16 free fermions in an undecomino

· A · ·
B C D E
F G H ·
I J K ·

A to K are unit squares. Spinless fermions fill the lowest 16 levels λₙ of the continuum −∇² in their union, which has hard walls. Bound each level and the total energy. Which level is sin πx sin πy?

Bounds are rounded outwards (lower ones down, upper ones up). Gaps and percentages come from the printed bounds.

With area 11, the Li–Yau bound on the sum is 2π×16²/11 ≥ 146.2. Cutting the region into rectangles, and freeing each side that isn't entirely wall, lowers every level. A rectangle's levels are π² times the sum of (half-waves/length)² along x and y:

piece | size | hard on | levels/π²
A | 1×1 | left, right, top | 1 + (1/2)² = 5/4; too high: 1 + (3/2)² = 13/4
BCDFGHIJK | 3×3 | left, bottom | (1/6)² + (1/6)² = 1/18; (1/6)² + (1/2)² = 5/18; (1/2)² + (1/6)² = 5/18; (1/2)² + (1/2)² = 1/2; (1/6)² + (5/6)² = 13/18; (5/6)² + (1/6)² = 13/18; (1/2)² + (5/6)² = 17/18; (5/6)² + (1/2)² = 17/18; (1/6)² + (7/6)² = 25/18; (5/6)² + (5/6)² = 25/18; (7/6)² + (1/6)² = 25/18; (1/2)² + (7/6)² = 29/18; (7/6)² + (1/2)² = 29/18; (5/6)² + (7/6)² = 37/18; (7/6)² + (5/6)² = 37/18; too high: (1/6)² + (3/2)² = 41/18
E | 1×1 | right, bottom, top | (1/2)² + 1 = 5/4; too high: (3/2)² + 1 = 13/4

Hard partitions raise every level:

piece | size | levels/π²
A, E | 1×1 | 1 + 1 = 2; too high: 1 + 2² = 5
BCDFGHIJK | 3×3 | (1/3)² + (1/3)² = 2/9; (1/3)² + (2/3)² = 5/9; (2/3)² + (1/3)² = 5/9; (2/3)² + (2/3)² = 8/9; (1/3)² + 1 = 10/9; 1 + (1/3)² = 10/9; (2/3)² + 1 = 13/9; 1 + (2/3)² = 13/9; (1/3)² + (4/3)² = 17/9; (4/3)² + (1/3)² = 17/9; 1 + 1 = 2; (2/3)² + (4/3)² = 20/9; (4/3)² + (2/3)² = 20/9; 1 + (4/3)² = 25/9; (4/3)² + 1 = 25/9; too high: (1/3)² + (5/3)² = 26/9

Crouzeix–Raviart levels μₙ on triangles of diameter at most h give 1/λₙ ≤ 1/μₙ + (0.1893h)² (Liu). This proves λ₁₈ ≥ 26.8, which lets the Lehmann–Goerisch method turn 17 piecewise polynomial Ritz functions into lower bounds. Level by level, there are four lower bounds and two upper ones:

n | ≥ cut | ≥ enclosing 4×4 box | ≥ Liu | ≥ Lehmann | ≤ Ritz | ≤ partitioned
1 | 0.54 | 1.23 | 2.07 | 2.0870 | 2.0871 | 2.20
2 | 2.74 | 3.08 | 4.98 | 5.0327 | 5.0328 | 5.49
3 | 2.74 | 3.08 | 5.34 | 5.3749 | 5.3750 | 5.49
4 | 4.93 | 4.93 | 8.25 | 8.3468 | 8.3469 | 8.78
5 | 7.12 | 6.16 | 9.46 | 9.6000 | 9.6001 | 10.97
6 | 7.12 | 6.16 | 10.32 | 10.4371 | 10.4372 | 10.97
7 | 9.32 | 8.01 | 12.17 | 12.3279 | 12.3281 | 14.26
8 | 9.32 | 8.01 | 13.67 | 13.8594 | 13.8595 | 14.26
9 | 12.33 | 10.48 | 14.35 | 14.5829 | 14.5831 | 18.65
10 | 12.33 | 10.48 | 15.32 | 15.5583 | 15.5585 | 18.65
11 | 13.70 | 11.10 | 18.35 | 18.6270 | 18.6279 | 19.74
12 | 13.70 | 12.33 | 18.58 | 18.8779 | 18.8785 | 19.74
13 | 13.70 | 12.33 | 19.35 | 19.7391 | 19.7393 | 19.74
14 | 15.90 | 15.42 | 20.93 | 21.3900 | 21.3916 | 21.94
15 | 15.90 | 15.42 | 21.26 | 21.6893 | 21.6907 | 21.94
16 | 20.28 | 16.03 | 24.96 | 25.5643 | 25.5802 | 27.42

Below, bracketing sums the cut and partitioned columns, and the finer Liu row and the last row sum theirs. The other rows are separate runs. Rows with a polynomial degree use Lehmann–Goerisch and Ritz, on meshes that are plain or graded towards the re-entrant corners. Liu's totals are compared with the last upper bound.

method | size | total ≥ | total ≤ | gap/upper | time
bracketing | 3 and 3 pieces | 161 | 241 | 33% | –
Liu, h = 0.50 | 248 edges | 177.5 | – | 20% | 60 ms
Liu, h = 0.13 | 4160 edges | 219.3 | – | 1.7% | 0.6 s
degree 2 | 73 functions | no bound, as Ritz value 17 is 30.49 | 245.8 | – | 7 ms
degree 3 | 175 functions | 208 | 225 | 7.6% | 30 ms
degree 3, graded | 481 functions | 214.7 | 224.1 | 4.2% | 50 ms
degree 5, graded | 2251 functions | 223.094 | 223.117 | 0.010% | 0.2 s

The function sin πx sin πy vanishes on every grid line, so 2π² = 19.739… is an exact level. Only the enclosure of λ₁₃ contains it, so it is that level, and simple. It has 11 nodal domains, where Courant's theorem allows 13.